Quantum Max Cut on a polyhedron of 14 triangles and 3 quadrilaterals

On 12 qubits, hᵢⱼ = (1 − SWAPᵢⱼ)/2 projects on a singlet. Bound the top eigenvalue λ of Σ hᵢⱼ over the 27 edges 1–2, 1–3, 1–10, 2–3, 2–4, 2–10, 2–11, 3–4, 3–7, 3–9, 4–5, 4–6, 4–7, 5–6, 5–11, 6–7, 6–11, 6–12, 7–8, 7–9, 8–9, 8–12, 9–10, 9–12, 10–11, 10–12, 11–12.

Bounds are rounded outwards (lower ones down, upper ones up). Percentages come from the printed bounds, and the share of λ that the matching achieves is rounded down.

Any state's score bounds λ from below. A maximum cut, {1,4,7,9,11,12} | {2,3,5,6,8,10}, misses 2–3, 2–10, 4–7, 5–6, 7–9, 9–12, 11–12, and scores 20/2 as a product state. Singlets on the matching 1–10, 2–11, 3–9, 4–5, 6–12, 7–8 leave 1/4 on the other edges, and score 6 + 21/4 = 11.25.

From above, a star of d edges has Σh ≤ (d+1)/2, so the positive parts of 2⟨h⟩ − 1 form a fractional matching. Its dual, yᵢ + yⱼ ≥ 1 with y = 1/2 on every vertex, gives λ ≤ (27 + 6)/2 = 16.5.

Squares of Hermitian operators are nonnegative, and expand by h² = h and {hᵢⱼ, hᵢₖ} = (hᵢⱼ + hᵢₖ − hⱼₖ)/2. Images are under the 6 symmetries generated by (3 10)(4 11)(7 12) and (1 5 8)(2 6 9)(3 4 7)(10 11 12).
  (7 − 4(h₁,₂ + h₁,₃ + h₁,₁₀))² = 49 − 24(h₁,₂ + h₁,₃ + h₁,₁₀) − 8(h₂,₃ + h₂,₁₀ + h₃,₁₀), weight 5, 3 images
  (7 − 3(h₁,₂ + h₂,₄ + h₂,₁₁) − 2(h₂,₃ + h₂,₁₀))² = 49 − 18(h₁,₂ + h₂,₄ + h₂,₁₁) − 13(h₂,₃ + h₂,₁₀) − 3(h₁,₃ + h₁,₁₀ + h₃,₄ + h₃,₁₁ + h₄,₁₀ + h₁₀,₁₁) − 4.5(h₁,₄ + h₁,₁₁ + h₄,₁₁) − 2h₃,₁₀, weight 5, 3 images
  (9 − 4(h₁,₃ + h₃,₉) − 3(h₂,₃ + h₃,₄ + h₃,₇))² = 81 − 30(h₁,₃ + h₃,₉) − 24(h₂,₃ + h₃,₄ + h₃,₇) − 6(h₁,₂ + h₁,₄ + h₁,₇ + h₂,₉ + h₄,₉ + h₇,₉) − 8h₁,₉ − 4.5(h₂,₄ + h₂,₇ + h₄,₇), weight 4, 6 images
  (3 − 2(h₂,₃ + h₂,₄ + h₃,₄))² = 9 − 6(h₂,₃ + h₂,₄ + h₃,₄), weight 5, 6 images
The weighted sum is ≥ 0, with constant 3×5×49 + 3×5×49 + 6×4×81 + 6×5×9 = 3684. Dropping non-edges, each coefficient of −h should reach 255:
  1–2, 5–6, 8–9: 5×24 + 5×18 + 2×4×6 = 258
  1–3, 1–10, 4–5, 5–11, 7–8, 8–12: 5×24 + 5×3 + 4×30 = 255
  2–3, 2–10, 4–6, 6–11, 7–9, 9–12: 5×8 + 5×13 + 4×24 + 4×6 + 5×6 = 255
  2–4, 2–11, 3–9, 6–7, 6–12, 9–10: 5×18 + 4×4.5 + 4×30 + 5×6 = 258
  3–4, 3–7, 4–7, 10–11, 10–12, 11–12: 5×3 + 2×4×24 + 4×4.5 + 5×6 = 255
So λ ≤ 3684/255 < 14.4471.

Diagonalization certifies 13.1856 ≤ λ ≤ 13.1857. Measured from the lower end, the stars are 25% off and these squares 9.6%. At level k of a hierarchy, a semidefinite program finds the best sum of squares of degree-k polynomials in Paulis or swaps:
  Pauli level 1 (14 moments): λ ≤ 17.9343, 36% off
  swap level 1 (278 moments, 0.1 s): λ ≤ 13.4559, 2.0% off
  Pauli level 2 (278 moments, 0.4 s): λ ≤ 13.3328, 1.1% off

Uncertified ⟨h⟩ at swap level 1 (in brackets, the top eigenstate), for one edge of each symmetry class: 0.44 (0.45) on 1–2, 0.67 (0.68) on 1–3, 0.31 (0.20) on 2–3, 0.63 (0.69) on 2–4, 0.41 (0.40) on 3–4.

Total spin 6 scores 0. For each lower total spin S, the top eigenvalue, and its bound from swap level 1 with ⟨hS²⟩ = S(S+1)⟨h⟩ imposed:
  S = 5, irrep [11,1], dimension 12 − 1 = 11: x/2 ≈ 3.637, where x³ − 14x² + 58x − 66 = 0; bound 3.920
  S = 4, irrep [10,2], dimension 66 − 12 = 54: 7.000; bound 7.250
  S = 3, irrep [9,3], dimension 220 − 66 = 154: 9.453; bound 9.812
  S = 2, irrep [8,4], dimension 495 − 220 = 275: 11.278; bound 11.688
  S = 1, irrep [7,5], dimension 792 − 495 = 297: 12.491; bound 12.900
  S = 0, irrep [6,6], dimension 924 − 792 = 132: 13.186; bound 13.447
Only S = 0 has a bound reaching λ.

By the printed squares alone, the matching achieves 11.25/14.4471 ≥ 77.8% of λ.